An off-centre donor in a parabolic dot and a magnetic field

The confinement has ω_x = 1, ω_y = 1 and ω_z = 1, and B = 1 lies along z. In effective atomic units and without spin, H = ½(p + A)² + ½x² + ½y² + ½(z − 2)² − 1/r, with A = (−½y, ½x, 0). Enclose E, the lowest level with L_z = m = −2, in the 3D continuum.

Bounds, including intermediate ones, are rounded outwards (lower ones down, upper ones up). Gaps and percentages come from the printed numbers.

In this sector H = H₀ − 1/r with H₀ = ½p² + 0.625ρ² + ½z² − 2z + 1, where ρ² = x² + y². Its transverse frequency is 1.118. Its spectrum in the sector starts at E₀ = 3·1.118 + 0.5·1 − 1 ≈ 2.854.

Dropping the harmonic terms leaves the Coulomb level n = 3, so E ≥ −1/18 − 1. By the diamagnetic inequality, 0.255(p + A)² − 1/r ≥ −0.5/0.51. The rest of H is at least 2.0849, so E ≥ 1.1045. The tangent 0.625ρ² ≥ 2.165 − 1.875/ρ² turns |m| = 2 into 0.5 and n into 1.5, so dropping the well in z, E ≥ 0.9427. Giving 0.08p² to the attraction puts its level n = 3 at −(1/18)/0.16. Then H₀ − 0.08p² starts at 3.8541·√0.84 − 1 ≥ 2.5323. Together, E ≥ 2.1850. From above, the trial function r² e^(−λr) with nℓ = 3d has ⟨H⟩ = 0.5λ² − (1/3)λ + 1 + 8.5/λ², and λ = 2.1 gives E ≤ 4.4325.

To prove E ≥ ε, show that H − ε has no negative eigenvalue. For a share t of the kinetic energy, write H − ε = [t(p² + λ²)/2 − 1/r] + W. The bracket is diagonal in the Sturmians, which are Coulomb functions with the common exponent λ and ⟨1/r⟩ = 1. Its entries are tλn − 1, with n = radial nodes + ℓ + 1, so only the first few are negative. If W ≥ 0, then W ≥ WP(PWP)⁻¹PW for any projector P (Aronszajn), and with P on a few Sturmians that leaves a finite matrix. For one function φ, with w = ⟨s, Wφ⟩ on each Sturmian s, the determinant changes sign, so that one negative eigenvalue is lifted, if ⟨φ, Wφ⟩ + Σw²/(tλn − 1) < 0. Sturmians left out of a table have w = 0.

Take t = 0.107, λ = 2.5 and ε = 2.3. Then H₀ − 0.0535p² starts at 3.8541·√0.893 − 1 ≥ 2.6420. That is at least ε + tλ²/2 = 2.634375, so W ≥ 0. For the single Sturmian φ with nℓ = 3d,
  Wφ = [6.6975/r − 4.425 + 0.625ρ² + ½z² − 2z]φ.
The table has each operator's element between s and φ at λ = 1. By scaling, w is their sum with the weights −4.425/2.5 = −1.77, 0.625/2.5³ = 0.04, 0.5/2.5³ = 0.032 and −2/2.5² = −0.32, plus 6.6975 for s = φ.
s (nℓ) | overlap | ρ² | z² | z | w | tλn − 1 | w²/(tλn − 1)
3d | 3 | 36 | 6 | 0 | 3.020 | −0.1975 | −46.18
4d | −√6/2 | −18√6 | −3√6 | 0 | 0.1690 | 0.07 | 0.4080
4f | 0 | 0 | 0 | 2√6 | −1.568 | 0.07 | 35.12
5d | 0 | 36√21/7 | 6√21/7 | 0 | 1.068 | 0.3375 | 3.380
5f | 0 | 0 | 0 | −√3 | 0.5543 | 0.3375 | 0.9104
5g | 0 | −30√7/7 | 30√7/7 | 0 | −0.09071 | 0.3375 | 0.024
6d | 0 | −9√14/7 | −3√14/14 | 0 | −0.2181 | 0.605 | 0.07862
6g | 0 | 3√70/7 | −3√70/7 | 0 | 0.02869 | 0.605 | 0.0014
The last column and ⟨φ, Wφ⟩ = 3.020 add up to −3.2 < 0. That lifts the bracket's only negative entry, so E ≥ 2.3.

Now P takes all Sturmians with n ≤ N. The upper bound is Rayleigh–Ritz's in the same shells, with its own λ, and both are checked in interval arithmetic.
N | functions | λ | t | lower | upper | gap/binding | seconds, given λ
3 | 1 | 2.5 | 0.107 | 2.30 | 4.5 | 5.3 | 0.03
4 | 3 | 2.7 | 0.087 | 2.36 | 3.5 | 2.7 | 0.03
5 | 6 | 2.9 | 0.0732 | 2.398 | 2.96 | 1.3 | 0.03
7 | 15 | 2.9 | 0.0691 | 2.427 | 2.55 | 0.29 | 0.03
9 | 28 | 2.9 | 0.06813 | 2.4339 | 2.453 | 0.046 | 0.04
12 | 55 | 4 | 0.04211 | 2.435183 | 2.43592 | 0.0018 | 0.08
16 | 105 | 5 | 0.029 | 2.435222 | 2.4352656 | 1.0e-4 | 0.1
22 | 210 | 5 | 0.029 | 2.435261527 | 2.435261587 | 1.4e-7 | 0.1
With E₀ ≈ 2.8541019662, the binding energy obeys 0.418840379 ≤ E₀ − E ≤ 0.418840440, and relative gaps use its lower end. The earlier lower bounds fall short of the best upper one by 833% (free atom), 318% (diamagnetic inequality), 356% (tangent), 60% (shared kinetic energy) and 32% (one-function projection). For a host like ZnSe (mass 0.16, permittivity 9) the energy unit is 53.8 meV, so this level lies about 22.5 meV below E₀ at 74.3 T.

Keeping only the lowest angular momenta, at N = 16 and the same λ, with t searched afresh:
max ℓ | its weight in ψ at N = 22 (uncertified) | lower | upper
2 | 0.1964 | 2.11 | 4.3
3 | 0.3312 | 2.26 | 3.30
4 | 0.2626 | 2.362 | 2.84
5 | 0.1356 | 2.416 | 2.61
6 | 0.0524 | 2.4309 | 2.502

The best Ritz function's moments (uncertified), with the first trial's in brackets, are ⟨1/r⟩ ≈ 0.431 (0.700), ⟨ρ²⟩ ≈ 2.61 (2.72), ⟨z²⟩ ≈ 3.98 (0.454) and ⟨z⟩ ≈ 1.86 (0).

Other levels, bounded the same way:
sector | level | lower | upper | level − E ≥ | ≤
m = 0 | 1 | 1.05507 | 1.05509 | −1.38020 | −1.38017
m = −1 | 1 | 1.76962 | 1.76965 | −0.66565 | −0.66561
m = −3 | 1 | 3.08638 | 3.08643 | 0.65111 | 0.65117

The sector's lowest level of H + gz is concave in g, and its slope is the mean ⟨z⟩. So the chords between lower bounds at ±g and E ≤ 2.435261587 enclose that mean.
g | lower at g | lower at −g | mean ≥ | ≤
0.6 | 3.366156829 | 1.128136500 | 1.55 | 2.18
0.06 | 2.545133126 | 2.321611595 | 1.831 | 1.895
0.006 | 2.446418583 | 2.424066683 | 1.8594 | 1.8659